An electron around a charged core in a spherical shell: local-energy bounds

In effective atomic units, H = −½∇² + 1/r acts in the 3D continuum region 1 < r < 2, with ψ = 0 on both walls. Bound E, the lowest level with ℓ = 1, from both sides. Levels are counted within that sector.

Bounds, including intermediate ones, are rounded outwards (lower ones down, upper ones up). Gaps and shortfalls come from the printed numbers.

Since 1/r ≥ 0.5, and the lowest level without it is at least 5.398, E ≥ 5.898.

Put r = 1 + x and write the radial function as f(x)/r. On 0 < x < 1,
  Hf = [−(1 + 2x + x²)f″ + (4 + 2x)f]/(2 + 4x + 2x²).
The boundary conditions are f(0) = 0 and f(1) = 0. If f > 0 inside, E lies between the extremes of the local energy e = Hf/f (Barta). For e to stay finite, f needs f″(0) = 0 and f″(1) = 0.

Degree 4 allows:
  f = x(1 − x)(1 + x − x²) = x − 2x³ + x⁴,
  f′ = 1 − 6x² + 4x³,
  f″ = −12x + 12x²,
  (2 + 4x + 2x²)·Hf = 16x + 14x² − 20x³ − 12x⁴ + 2x⁵,
  e = (8 + 15x + 5x² − x³)/(1 + 3x + 2x² − x³ − x⁴).
Expand both polynomials in x^j(1 − x)^(4 − j):
j | numerator | denominator | ratio
0 | 8 | 1 | 8.00
1 | 47 | 7 | 6.71
2 | 98 | 17 | 5.76
3 | 86 | 16 | 5.38
4 | 27 | 4 | 6.75
The denominators are positive, so f has no other zero and e is a weighted mean of the ratios. Rows 3 and 0, rounded outwards, prove 5.37 ≤ E ≤ 8.00.

Degree 8 does better:
  f = x(1 − x)(34 + 34x − 12x² − 29x³ + x⁴ + 11x⁵ − 3x⁶) = 34x − 46x³ − 17x⁴ + 30x⁵ + 10x⁶ − 14x⁷ + 3x⁸,
  f′ = 34 − 138x² − 68x³ + 150x⁴ + 60x⁵ − 98x⁶ + 24x⁷,
  f″ = −276x − 204x² + 600x³ + 300x⁴ − 588x⁵ + 168x⁶,
  (2 + 4x + 2x²)·Hf = 412x + 824x² − 100x³ − 1456x⁴ − 526x⁵ + 808x⁶ + 216x⁷ − 184x⁸ + 6x⁹,
  e = (206 + 618x + 568x² − 160x³ − 423x⁴ − 19x⁵ + 89x⁶ − 3x⁷)/(34 + 102x + 90x² − 19x³ − 69x⁴ − 16x⁵ + 20x⁶ + 5x⁷ − 3x⁸).
Expand both polynomials in x^j(1 − x)^(8 − j):
j | numerator | denominator | ratio
0 | 206 | 34 | 6.0588
1 | 2266 | 374 | 6.0588
2 | 10662 | 1756 | 6.0718
3 | 27762 | 4567 | 6.0788
4 | 43347 | 7136 | 6.0744
5 | 41215 | 6792 | 6.0682
6 | 23160 | 3812 | 6.0756
7 | 7008 | 1152 | 6.0833
8 | 876 | 144 | 6.0833
Rows 0 and 7, rounded outwards, prove 6.0588 ≤ E ≤ 6.0834.

The next level in the sector is Δ ≈ 14.8 higher. Polynomials fitted to flatten e about a numerical solution's energy, checked exactly, give:
degree | lower | upper | gap/Δ | seconds
6 | 6.027 | 6.122 | 0.0064 | 0.008
8 | 6.0725 | 6.0753 | 1.9e-4 | 0.01
10 | 6.0738655 | 6.0738673 | 1.2e-7 | 0.01

At E ≈ 6.074 the eigenfunction's series begins x − 1.36x³ − 0.5x⁴ + 0.953x⁵, and f/34 begins x − 1.35x³ − 0.5x⁴ + 0.882x⁵. The printed f of degree 8 has ⟨r⟩ ≈ 1.505, against 1.505 for the eigenfunction (both uncertified). Its bounds are 0.0017 Δ apart, while its mean energy is only 3.0e-8 Δ above E (from unrounded values). The comparison bound falls short of the best upper bound by 0.012 Δ (potential's minimum).

The sector's lowest level of H + g/r is concave in g, with slope ⟨1/r⟩. Local-energy bounds put it above 6.74788 at g = 1, above 5.39891 at g = −1 and below 6.07387 at g = 0. The two chords give 0.67401 ≤ ⟨1/r⟩ ≤ 0.67496.